3-state Potts model on the centred rectangular lattice, with J₁, J₂, J₃ and J₄

The infinite centred rectangular lattice consists of the integer points (x, y) with x + y even, with metric R² = x² + 2y². Each site has one of 3 colours s, and H = Σ J δ(sᵢ, sⱼ), counting each pair once, with couplings labelled by symmetry class.

class | R² | example | pairs per site
1 | 3 | (0,0) to (1,1) | 2
2 | 4 | (0,0) to (2,0) | 1
3 | 8 | (0,0) to (0,2) | 1
4 | 11 | (0,0) to (3,1) | 2

Bound the ground-state energy per site, E₀, for (J₁, J₂, J₃, J₄) = (−5, 2, 1, 1), (−6, 3, 2, 2), (−3, 1, −1, 1), (8, 7, 3, 1), (6, 5, 6, −2) and (3, 2, 1, 1).

With spatial averages P = ⟨δ(sᵢ, sⱼ)⟩, the energy per site is E = 2J₁P₁ + J₂P₂ + J₃P₃ + 2J₄P₄. An inequality that holds in every state of a small cluster can be averaged over all the cluster's symmetry images. That makes it a linear constraint on these moments in any configuration, periodic or not. Below, a, b, c, … are the values on a cluster's sites, in order, and brackets give the classes of their pairs. Each step adds a constraint that the last optimum violates, and minimizes E again. The steps were picked from a wider search, with the final certificate known.

For (−5, 2, 1, 1), E = −10P₁ + 2P₂ + P₃ + 2P₄. Term by term, E ≥ −10 at the moments (P₁, P₂, P₃, P₄) = (1, 0, 0, 0).
On the triangle a (0,0), b (2,0), c (1,1) [ac, bc in class 1; ab in 2], weights 1, 1, −1 give ⟨Σ N²⟩ = 3 − 4P₁ + 2P₂ ≥ 1, or L₁ = 1 − 2P₁ + P₂ ≥ 0. Here N is the total weight of the sites of one colour, and 3 integers with a given sum have the least Σ N² when as equal as possible. It was −1 at the last optimum; now linear programming gives E ≥ −8 at (1, 1, 0, 0).
On the triangle a (−2,0), b (0,0), c (1,1) [bc in 1; ab in 2; ac in 4], weights 1, −1, 1 give ⟨Σ N²⟩ = 3 − 2P₁ − 2P₂ + 2P₄ ≥ 1, or L₂ = 1 − P₁ − P₂ + P₄ ≥ 0. It was −1; now E ≥ −6 at (1, 1, 0, 1).
On (0,0), (1,1), (0,2) [ab, bc in 1; ac in 3], weights 1, −1, 1 give ⟨Σ N²⟩ = 3 − 4P₁ + 2P₃ ≥ 1, or L₃ = 1 − 2P₁ + P₃ ≥ 0. It was −1; now E ≥ −17/3 at (2/3, 1/3, 1/3, 0).
On a (0,0), b (1,1), c (3,1), d (0,2) [ab, bd in 1; bc in 2; ad in 3; ac, cd in 4], weights 1, −1, 1, 1 give ⟨Σ N²⟩ = 4 − 4P₁ − 2P₂ + 2P₃ + 4P₄ ≥ 1+1, or L₄ = 1 − 2P₁ − P₂ + P₃ + 2P₄ ≥ 0. It was −1/3; now E ≥ −11/2 at (3/4, 1/2, 1/2, 1/4).
The certificate is E + 11/2 = (7/2)L₁ + L₂ + (1/2)L₃ + (1/2)L₄, in which no term is negative. From above, a search of periodic cells suggests colour 1 where x − y ≡ 0, 2 mod 8; otherwise colour 2 (4-site cell). Per cell 6 of 8, 2 of 4, 2 of 4 and 2 of 8 pairs are alike, which matches the optimum, so E₀ = −11/2.
Relative to the ordering energy (a uniformly random configuration’s energy minus this one’s), −5/3 + 11/2 = 23/6, the gap went 117%, 65%, 13%, 4.3%, 0, and dropping one constraint reopens it to 91% (L₁), 13% (L₂), 13% (L₃) or 4.3% (L₄). For general couplings the multipliers are (J₂ + J₄ − J₁ − J₃)/2 on L₁, −J₁ − J₂ − J₃ − J₄ on L₂, (J₃ − J₁ − J₂ − 3J₄)/2 on L₃ and (J₁ + J₂ + J₃ + 3J₄)/2 on L₄. Varying J₄ alone, the proof holds for 2/3 ≤ J₄ ≤ 4/3. Below 2/3 the structure is beaten by colour 1 everywhere, with moments (1, 1, 1, 1).

For (−6, 3, 2, 2), E = −12P₁ + 3P₂ + 2P₃ + 4P₄. With L₁ to L₄, E ≥ −6 at (1/2, 0, 0, 0).
The certificate is E + 6 = 4L₁ + L₃ + L₄ + 2P₄. Take colour 1 where x − y ≡ 0 mod 3; colour 2 for 1; otherwise colour 3 (3-site cell). Per cell 3 of 6, 0 of 3, 0 of 3 and 0 of 6 pairs are alike, which matches the optimum, so E₀ = −6.
Relative to the ordering energy, −1 + 6 = 5, dropping one constraint reopens the gap to 80% (L₁) or 6.7% (L₄). Dropping just L₃ costs nothing. For general couplings the multipliers are −J₁ − J₃ on L₁, J₁ + J₂ + 2J₃ on L₃, −J₁ − J₂ − J₃ on L₄ and 2J₁ + 2J₂ + 2J₃ + 2J₄ on P₄. Varying J₄ alone, the proof holds for J₄ ≥ 1. Below 1 the structure is beaten by colour 1 where x − y ≡ 0, 2 mod 8; otherwise colour 2 (4-site cell), with moments (3/4, 1/2, 1/2, 1/4).

For (−3, 1, −1, 1), E = −6P₁ + P₂ − P₃ + 2P₄. With L₁ to L₄, E ≥ −14/3 at (2/3, 1/3, 1, 0).
The certificate is E + 14/3 = (7/3)L₁ + (4/3)L₂ + (1 − P₃) + (2/3)P₄. Take colour 1 where x ≡ 0, 1, 2 mod 6; otherwise colour 2 (6-site cell). Per cell 8 of 12, 2 of 6, 6 of 6 and 0 of 12 pairs are alike, which matches the optimum, so E₀ = −14/3.
Relative to the ordering energy, −4/3 + 14/3 = 10/3, dropping one constraint reopens the gap to 70% (L₁) or 10% (L₂). As P₂ = 1/3 + (1/3)L₁ − (2/3)L₂ + (2/3)P₄, any configuration within ε of E₀ has 1/3 − (1/2)ε ≤ P₂ ≤ 1/3 + ε.

For (8, 7, 3, 1), E = 16P₁ + 7P₂ + 3P₃ + 2P₄. With L₁ to L₄, E ≥ 0 at (0, 0, 0, 0).
On the rhombus a (1,−1), b (0,0), c (2,0), d (1,1) [ab, ac, bd, cd in 1; bc in 2; ad in 3], unit weights give ⟨Σ N²⟩ = 4 + 8P₁ + 2P₂ + 2P₃ ≥ 4+1+1, or L₅ = −1 + 4P₁ + P₂ + P₃ ≥ 0. It was −1; now E ≥ 3 at (0, 0, 1, 0).
On the parallelogram a (0,0), b (2,0), c (−1,1), d (1,1) [ac, ad, bd in 1; ab, cd in 2; bc in 4], unit weights give ⟨Σ N²⟩ = 4 + 6P₁ + 4P₂ + 2P₄ ≥ 4+1+1, or L₆ = −1 + 3P₁ + 2P₂ + P₄ ≥ 0. It was −1; now E ≥ 9/2 at (1/4, 0, 0, 1/4).
The certificate is E − 9/2 = (5/2)L₅ + 2L₆ + (1/2)P₂ + (1/2)P₃. Take colour 1 at (0,0); colour 2 at (1,1); otherwise colour 3, with periods (2,2), (2,−2) (4-site cell). Per cell 2 of 8, 0 of 4, 0 of 4 and 2 of 8 pairs are alike, which matches the optimum, so E₀ = 9/2.
Relative to the ordering energy, 28/3 − 9/2 = 29/6, the gap went 93%, 31%, 0, and dropping one constraint reopens it to 52% (L₅) or 31% (L₆). In this structure (0,2) and its periodic copies can each change at no cost, and no two share a term, so the residual entropy is at least (1/4) ln 2 per site.

For (6, 5, 6, −2), E = 12P₁ + 5P₂ + 6P₃ − 4P₄. With L₁ to L₆, E ≥ −1 at (1/4, 0, 0, 1).
On (0,0), (3,1), (0,2) [ac in 3; ab, bc in 4], weights 1, −1, 1 give ⟨Σ N²⟩ = 3 + 2P₃ − 4P₄ ≥ 1, or L₇ = 1 + P₃ − 2P₄ ≥ 0. It was −1; now E ≥ 1 at (1/4, 0, 0, 1/2).
The certificate is E − 1 = 3L₅ + 2L₇ + 2P₂ + P₃. Take colour 1 where 3x − y ≡ 0 mod 8; colour 2 for 4; otherwise colour 3 (4-site cell). Per cell 2 of 8, 0 of 4, 0 of 4 and 4 of 8 pairs are alike, which matches the optimum, so E₀ = 1.
Relative to the ordering energy, 19/3 − 1 = 16/3, the gap went 38%, 0, and dropping one constraint reopens it to 33% (L₅) or 38% (L₇). The simpler choice of colour 1 where x ≡ 0 mod 3; colour 2 for 2; otherwise colour 3 (3-site cell) has moments (0, 0, 1, 1), so the certificate's nonzero term is P₃ = 1, and it lies 1 above the lower bound.

For (3, 2, 1, 1), E = 6P₁ + 2P₂ + P₃ + 2P₄. With L₁ to L₇, E ≥ 3/2 at (0, 1/2, 1/2, 0).
The certificate is E − 3/2 = L₅ + (1/2)L₆ + (1/2)P₁ + (3/2)P₄. Take colour 1 at (0,0); colour 2 at (0,2); otherwise colour 3, with periods (2,2), (2,−2) (4-site cell). Per cell 0 of 8, 2 of 4, 2 of 4 and 0 of 8 pairs are alike, which matches the optimum, so E₀ = 3/2.
Relative to the ordering energy, 11/3 − 3/2 = 13/6, dropping one constraint reopens the gap to 23% (L₅) or 23% (L₆). The simpler choice of colour 1 where y ≡ 0 mod 3; colour 2 for 2; otherwise colour 3 (3-site cell) has moments (0, 1, 0, 0), so the certificate's nonzero term is L₆ = 1, and it lies (1/2)·1 = 1/2 above the lower bound.

The searches whose results were kept took 0.2 s.